Boundary terms in a cluster bound for the periodic Anderson model on the honeycomb lattice at n = 7/4

Spin-½ electrons move on an infinite two-dimensional lattice with sites A and B in each cell. Each site i also has a second orbital, labelled i′. Each cell's bonds, with the far end's cell offset in brackets, are A–B, B–A(1,0), B–A(0,1). Each site has three bonds.

  H = −Σ_bonds t T_ij + Σ_sites [U₂ d_i′ − v T_ii′],

with T_ij = Σ_σ (c†_iσ c_jσ + h.c.), n_i = n_i↑ + n_i↓ and d_i = n_i↑ n_i↓. Here t = 1, U₂ = 8 and v = 0.75. There are n = 7/4 electrons per site, or 7/2 per cell, and e is the ground-state energy per site.

Take the cluster A00 B00 A01, with sites numbered 1 to 3 in that order. Sites are named by position, so B10 is site B of cell (1,0). Which equalities between the means of equivalent operators raise its lower bound on e most, starting from equal weights?

Bounds are rounded outwards (lower ones down, upper ones up). Gaps and percentages come from the printed numbers.

Averaging a ground state over the lattice's symmetries keeps its energy and gives equivalent terms equal means. All sites are equivalent. So if a cluster operator h has the same total coefficient, for each type of term, as one cell of H − μ Σ (n_i + n_i′), then 2e − 3.5μ = ⟨h⟩, which is at least the lowest level λ of h over all sectors of particle number and Sᶻ. Each bound has its own best μ, and a cluster's means refer to a mixture of the lowest states of h with the right density. The cluster has the bonds 12 23. Equal weights give
  h = −0.5(T_11′ + T_22′ + T_33′) − 1.5(T_12 + T_23) + (16/3)(d_1′ + d_2′ + d_3′) − μ[(2/3)(n_1 + n_1′ + n_2 + n_2′ + n_3 + n_3′)],
and e ≥ −2.6353 at μ ≈ 0.38. The largest sector has 400 states. Some of the means that should agree are (uncertified)
  T_11′ 1.059, T_22′ 0.428;
  n_1 1.164, n_2 0.990;
  n_1′ 0.534, n_2′ 0.865.

Upper bounds come from trial states. Uncorrelated sites, filled at random so as to minimize just the on-site terms, have energy about −1.0306. A Hartree–Fock state in a doubled cell (local spins up to 0.41 per orbital, a net spin of 0.12 per site, orbital occupations that differ by up to 0.34 on equivalent sites) gives e ≤ −1.8938. Separate strips holding 5/6 of the bonds, in matrix-product states of bond dimension 120, give e ≤ −1.8552. A gap is the distance from a lower bound to −1.8938, relative to the energy −1.0306 + 1.8938 = 0.8632 gained over the uncorrelated sites.

If operators F and G are equivalent in the lattice, a multiple of F − G may be added to h, and the best one forces ⟨F⟩ = ⟨G⟩. Below, operators are averaged over the permutations generated by (1 3). We write S_i for the spin at i, X_ij = Σ_σ (c†_iσ c_jσ + h.c.) n_i,−σ, Y_ij = Σ_σ (c†_iσ c_jσ + h.c.)(n_i,−σ − n_j,−σ)² and S_ij = ½ c†_i σ c_j + h.c. (σ being the Pauli matrices). For the five types of operator whose means disagree most, among simple ones on up to three orbitals, imposing just the most violated relation gives
  n_2′ T_11′ − n_1′ T_22′, with mean 0.676: e ≥ −2.5889;
  T_11′ − T_22′, with mean 0.631: e ≥ −2.5149;
  Y_11′ − Y_22′, with mean 0.519: e ≥ −2.5137;
  n_2 T_11′ − n_1 T_22′, with mean 0.482: e ≥ −2.5899;
  n_2′ T_12 − n_1′ T_12, with mean 0.475: e ≥ −2.6218.
Each step below makes such trials and keeps the best, reoptimizing all coefficients. An arrow is a translation, and ~ another symmetry.
step | F | G | their sites | ⟨F⟩, ⟨G⟩ before | both after | lower bound | its rise as a share of the starting gap
1 | Y_11′ | Y_22′ | A00 ~ B00 | 0.744, 0.225 | 0.505 | −2.5137 | 16%
2 | T_11′ | T_22′ | A00 ~ B00 | 0.900, 0.713 | 0.865 | −2.4978 | 2.1%
3 | T_12′ | T_1′2 | A00 B00 ~ A00 B00 | 0.239, −0.024 | 0.035 | −2.4813 | 2.2%
4 | X_2′2 | X_1′1 | B00 ~ A00 | 0.152, 0.016 | 0.079 | −2.4656 | 2.1%
5 | n_1 n_1′ | n_2 n_2′ | A00 ~ B00 | 0.716, 0.523 | 0.580 | −2.4554 | 1.4%
6 | X_12 | X_21 | A00 B00 ~ B00 A00 | 0.763, 0.662 | 0.673 | −2.4533 | 0.3%
7 | n_1 S_2·S_2′ | n_2 S_1·S_1′ | A00 B00 ~ B00 A00 | −0.087, −0.204 | −0.090 | −2.4510 | 0.3%
8 | n_2′ S_1′·S_2 | n_1′ S_1·S_2′ | B00 A00 ~ A00 B00 | −0.006, −0.068 | −0.009 | −2.4495 | 0.2%
9 | S_1′·S_12 | S_2′·S_12 | A00 B00 ~ B00 A00 | −0.015, −0.045 | −0.042 | −2.4443 | 0.7%

At step 2 the largest mismatch, 0.252 between n_2′ T_11′ and n_1′ T_22′, would have gained 0.0055, against 0.0159 for the one kept. Steps 1, 3, 4, 5, 6, 7, 8 and 9 bring in operators that h did not contain. Rounded to three decimals, the final certificate, at μ = 0.192, adds to h
  0.105(Y_11′ − Y_22′) + 0.919(T_11′ − T_22′) − 0.036(T_12′ − T_1′2) + 0.876(X_2′2 − X_1′1) + 0.219(n_1 n_1′ − n_2 n_2′) + 0.113(X_12 − X_21) + 0.103(n_1 S_2·S_2′ − n_2 S_1·S_1′) + 0.147(n_2′ S_1′·S_2 − n_1′ S_1·S_2′) + 0.63(S_1′·S_12 − S_2′·S_12).
With 0, 1, 2, … electrons the lowest levels are about 0.00, −2.69, −5.34, −5.47, −5.560, −5.560, −5.561, −5.561, −4.34, −1.31, 3.52, 8.99, 14.46. The proved minimum gives e ≥ [−5.5608 + 0.192 × 3.5]/2 = −2.4444. A separate certificate, not shown, has less rounded coefficients, and its own minimum over all particle numbers gives −2.4443.

Optimizing the weights of H's terms imposes 4 relations and gives −2.4486. Whole families (on any orbitals, primed or not), with P_ij = c†_i↑ c†_i↓ c_j↓ c_j↑ + h.c. and R_kij = c†_k↑ c†_k↓ (c_i↓ c_j↑ + c_j↓ c_i↑) + h.c., add to that:
family | more relations | lower bound | share of that gap closed
+ S_k·S_ij | 6 | −2.4434 | 0.9%
+ n_k T_ij | 6 | −2.4452 | 0.6%
+ X_ij | 6 | −2.4460 | 0.5%
+ n_k S_i·S_j | 6 | −2.4467 | 0.3%
+ d_k T_ij | 6 | −2.4475 | 0.2%
+ R_kij | 6 | −2.4478 | 0.1%
+ d_k S_i·S_j | 6 | −2.4480 | 0.1%
+ T_ij | 1 | −2.4483 | 0.1%
+ the families on up to two orbitals together | 24 | −2.4451 | 0.6%
+ the families on up to three orbitals together | 62 | −2.4356 | 2.3%
The single families' largest mismatches at the optimized weights are S_2′·S_11′ 0.043 against S_1′·S_22′ −0.023; n_2 T_12′ −0.195 against n_1 T_1′2 −0.250; X_11′ 0.543 against X_22′ 0.491; n_1 S_2·S_2′ −0.093 against n_2 S_1·S_1′ −0.182; d_2 T_12′ −0.129 against d_1 T_1′2 −0.166; R_2′12 0.017 against R_1′12 0.000; d_1 S_2·S_2′ −0.019 against d_2 S_1·S_1′ −0.050; T_12′ 0.034 against T_1′2 0.000.
The families d_i d_j, n_i d_j, P_ij, d_i, n_i n_j, S_i·S_j, Y_ij and n_k n_i n_j, with 19 relations in all, gain next to nothing alone and have no row. The last row took 6 s from a warm start, and the nine chosen relations reach 96% of its gain over their starting point.

The gap 0.5418 of the best bound splits among the terms of H by the difference of their uncertified means:
term | coefficient per site | mean in the bound | in the best trial state | part of the gap
d_i′ | 8 | 0.0027 | 0.0050 | 0.018
T_ii′ | −0.75 | 0.7849 | 0.7481 | 0.028
T_ij | −1.5 | 1.2458 | 0.9149 | 0.496

Result: −2.4356 ≤ e ≤ −1.8938, a gap of 63%. The lower bound comes from adding the families on up to three orbitals together, by a separate certificate that is not shown.